Cutting 6-vinylfulvene into fragments: lower bounds in the Hubbard model

The molecule is C₈H₈, with the SMILES C=CC=C1C=CC=C1. Its eight carbons, numbered in that order, have one π orbital each, and the eight bonds are 1–2–…–8 and 4–8. The Hamiltonian is H = −t Σ hᵢⱼ + U Σ nᵢ↑nᵢ↓, where hᵢⱼ = Σσ (c†ᵢσ cⱼσ + h.c.) hops along a bond. Here t = 1 and U = 4, so energies are in units of t.

We bound E₀, the lowest energy of this finite lattice model with eight π electrons, using interacting pieces of at most five atoms.

Bounds are rounded outwards (lower ones down, upper ones up, after a tiny safety margin that can shift even round values). Gaps and percentages come from the printed numbers.

From above, the best determinant found, which breaks spin symmetry with |n↑ − n↓| up to 0.88, gives −3.393 and a Lanczos vector of spin 0 over 4900 determinants gives E₀ ≤ −4.473, with a hopping energy of −7.62. For a lower bound, put xᵢ = nᵢ − 1 and qᵢ = xᵢ²/2. Since Σxᵢ = 0, the on-site terms equal 4Σqᵢ, and any multiple μΣxᵢ can be subtracted. If H is cut into pieces, E₀ is at least the sum of their lowest eigenvalues, each taken over all electron numbers N and spins S (Anderson's bound).

Start with the bonds. Each term is shared equally among those of the eight pieces that contain it. Here μ = 0. Like pieces share a row.

piece | how many | N, S | energy ≥
−h₁₂ + 4q₁ + 2q₂ | 1 | 2, 0 | −1.0001
−h₂₃ + 2(q₂ + q₃) | 4 | 2, 0 | −1.2361
−h₃₄ + 2q₃ + (4/3)q₄ | 3 | 2, 0 | −1.3334

So E₀ ≥ −1.0001 − 4×1.2361 − 3×1.3334 = −9.9447. The pieces' ground states disagree: ⟨q₂⟩ is 0.100 in {1, 2} but 0.138 in {2, 3} (the symmetry-averaged trial state has 0.100). Moving a little of a term to the piece where it contributes the higher energy raises the sum.

The next table tunes the shares, then adds a free-electron piece that spans the whole graph (its minimum is −Σ|one-electron levels|), and then lets overlapping pieces trade terms Sᵢ·Sⱼ, xᵢxⱼ and longer hops that cancel in the sum. Each entry has its own tuned μ. A piece that lies inside a larger one is dropped. A linking piece is a bond that those rings miss, with its neighbours if that makes at most six.

pieces | how many | atoms in each | equal | tuned | free piece | trades | gap/hopping energy | seconds
bonds | 8 | 2 | −9.945 | −9.889 | −7.819 | −7.819 | 44% | 0.3
stars (an atom and its neighbours) | 7 | 3–4 | −6.247 | −5.494 | −5.494 | −5.369 | 12% | 0.5
connected triples | 9 | 3 | −6.508 | −5.880 | −5.844 | −5.705 | 16% | 0.5
pentagons with linking pieces | 3 | 4–5 | −5.422 | −4.710 | −4.710 | −4.635 | 2.1% | 1.5
connected sets of four | 11 | 4 | −6.589 | −5.251 | −5.251 | −4.819 | 4.5% | 2.5
bonds with all their neighbours | 7 | 4–5 | −6.158 | −5.182 | −5.182 | −4.746 | 3.6% | 2.6

For the pentagons with linking pieces, the three steps remove 75%, 0% and 8% of the equal shares' gap.

Here is a whole certificate on the pentagons with linking pieces, with the shares from the column “trades” rounded. Here μ = −0.26. One piece is left with no terms. A piece's slack is its mean in the trial state less its bound.

piece | copies | N, S | energy ≥ | slack
−h₁₂ − 0.89h₂₃ − 0.6h₃₄ + 4q₁ + 3.89q₂ + 2.81q₃ + 0.25q₄ + 0.26x₁ + 0.2x₂ + 0.16x₃ − 0.03x₄ − 0.31x₂x₃ − 0.78x₂x₄ − 1.16x₃x₄ + 0.01S₂·S₃ + 0.4S₂·S₄ − 0.41S₃·S₄ | 1 | 4, 1 | −1.335 | 0.029
−0.11h₂₃ − 0.4(h₃₄ + h₄₅ + h₄₈) + 0.04h₅₈ + 0.11q₂ + 1.19q₃ + 3.82q₄ + 0.2(q₅ + q₈) + 0.06x₂ + 0.1x₃ + 0.18x₄ + 0.03(x₅ + x₈) + 0.31x₂x₃ + 0.78x₂x₄ + 1.16x₃x₄ + 0.29(x₄x₅ + x₄x₈) − 0.14x₅x₈ − 0.01S₂·S₃ − 0.4S₂·S₄ + 0.41S₃·S₄ − 0.07(S₄·S₅ + S₄·S₈) + 0.08S₅·S₈ | 1 | 6, 0 | −0.949 | 0.120
−0.6(h₄₅ + h₄₈) − (h₅₆ + h₆₇ + h₇₈) − 0.04h₅₈ − 0.07q₄ + 3.8(q₅ + q₈) + 4(q₆ + q₇) + 0.11x₄ + 0.23(x₅ + x₈) + 0.26(x₆ + x₇) − 0.29(x₄x₅ + x₄x₈) + 0.14x₅x₈ + 0.07(S₄·S₅ + S₄·S₈) − 0.08S₅·S₈ | 1 | 5, 1/2 | −2.361 | 0.022

So E₀ ≥ −1.335 − 0.949 − 2.361 = −4.645. The slacks add up to 0.171, which is this certificate's gap up to rounding, and 70% of that lies in the piece on {2, 3, 4, 5, 8}. The best entry in the table of all the cuts gives −4.635 ≤ E₀ ≤ −4.473.